Ranking 5 shapes of H₄³⁺

Shape I: Sites 1–4 are fixed at (0,1,0), (1,0,1), (2,1,0) and (3,2,1), in units of 1.8/√3.
Shape II: Sites 1–4 are fixed at (0,1,0), (1,0,0), (1,1,0) and (1,1,1), in units of 1.8.
Shape III: Sites 1–4 are fixed at (0,1,0), (1,0,0), (2,0,1) and (3,1,1), in units of 1.8/√2.
Shape IV: Sites 1–4 are fixed at (0,0,0), (0,0,2), (1,1,1) and (2,2,2), in units of 1.8/√3.
Shape V: Sites 1–4 are fixed at (0,1,0), (1,0,1), (2,1,2) and (3,2,1), in units of 1.8/√3.
Each site holds a proton. An electron in ℝ³ has H = −½Δ − Σ Zᵢ/rᵢ in atomic units, Zᵢ being the 4 charges and rᵢ its distances to them. How do I, II, III, IV and V rank by the ground energy E, and by E + U with the nuclear repulsion U?

Bounds are rounded outwards (lower ones down, upper ones up). Differences and the percentage come from the printed bounds.

First, each one's point group, its repulsion, and the upper bound from an atomic orbital exp(−Zᵢrᵢ) on the best site:
I (C₁): U = 3/1.8 + 1/√4.32 + 1/√8.64 + 1/√11.88 is in [2.778128, 2.778129]. Site 3 feels the potential 2/1.8 + 1/2.08 ≈ 1.59, and gives E ≤ −1.98.
II (C₃v): U = 3/1.8 + 3/√6.48 is in [2.845177, 2.845178]. Site 3 feels the potential 3/1.8 ≈ 1.67, and gives E ≤ −2.03.
III (C₂): U = 3/1.8 + 2/√9.72 + 1/√16.2 is in [2.556618, 2.556619]. Site 2 feels the potential 2/1.8 + 1/3.12 ≈ 1.43, and gives E ≤ −1.84.
IV (Cs): U = 3/1.8 + 1/√4.32 + 1/√8.64 + 1/3.6 is in [2.765776, 2.765777]. Site 3 is as in II.
V (C₂): U = 3/1.8 + 2/√8.64 + 1/√11.88 is in [2.637209, 2.637210]. Site 2 feels the potential 2/1.8 + 1/2.94 ≈ 1.45, and gives E ≤ −1.86.

By Lieb's monotonicity theorem, E can't fall if none of the 6 distances shrinks.
E(I) ≤ E(V): going from one to the other stretches R₁₃ from 2.08 to 2.94.
E(V) ≤ E(III): going from one to the other stretches R₁₃ from 2.94 to 3.12, R₁₄ from 3.45 to 4.02 and R₂₄ from 2.94 to 3.12.

Write E = −k²/2. Relative to −½Δ + k²/2, each k/rᵢ has the eigenvalue 1/n on the nth shell of Sturmians (hydrogen orbitals with exponent k) about its site. Raising these to 1/(N+1) past shell N can only strengthen the attraction, and dropping them only weaken it, so finite matrices enclose E (Birman–Schwinger). The table has these enclosures, and how many of the 10 pairs they order.
N | I | II | III | IV | V | by E | by E+U | time
2 | [−2.42, −1.67] | [−2.44, −1.73] | [−2.35, −1.50] | [−2.42, −1.67] | [−2.36, −1.56] | 0 | 0 | 0.1 s
4 | [−2.231, −2.152] | [−2.281, −2.230] | [−2.10, −1.97] | [−2.235, −2.158] | [−2.135, −2.043] | 6 | 0 | 0.1 s
6 | [−2.215, −2.193] | [−2.268, −2.249] | [−2.069, −2.039] | [−2.220, −2.199] | [−2.117, −2.091] | 9 | 7 | 0.3 s
9 | [−2.2094, −2.2020] | [−2.2628, −2.2563] | [−2.0617, −2.0524] | [−2.2144, −2.2071] | [−2.1102, −2.1018] | 9 | 10 | 1.6 s

N = 9 leaves open I/IV in E. The ground state is invariant under its point group, and the same shells give a floor ρ under the second invariant level. So an invariant Gaussian trial function with variance σ² has Temple's E ≥ ⟨H⟩ − σ²/(ρ − ⟨H⟩).
I: 452 functions (8.0 s) give E ≤ ⟨H⟩ ≤ −2.2066311 and σ² ≤ 4.33×10⁻⁵; with ρ = −1.71, E(I) ≥ −2.2066311 − 4.33×10⁻⁵/0.4966311 ≥ −2.206719.
IV: 328 functions (7.4 s) give E ≤ ⟨H⟩ ≤ −2.2117019 and σ² ≤ 4.33×10⁻⁵; with ρ = −1.67, E(IV) ≥ −2.2117019 − 4.33×10⁻⁵/0.5417019 ≥ −2.211782.

With the best bounds above, the differences in E are IV − II in [0.0445, 0.0511], I − IV in [0.00498, 0.00516], V − I in [0.0964, 0.1050] and III − V in [0.040, 0.058]. So II < IV < I < V < III. The widest enclosure is 4.8% of the least difference between II and III, 0.1946. Despite a smaller U, IV binds the electron better than I. The differences in E + U are V − III in [0.022, 0.041], IV − V in [0.0185, 0.0271], I − IV in [0.01733, 0.01751] and II − I in [0.0108, 0.0175]. So III < V < IV < I < II.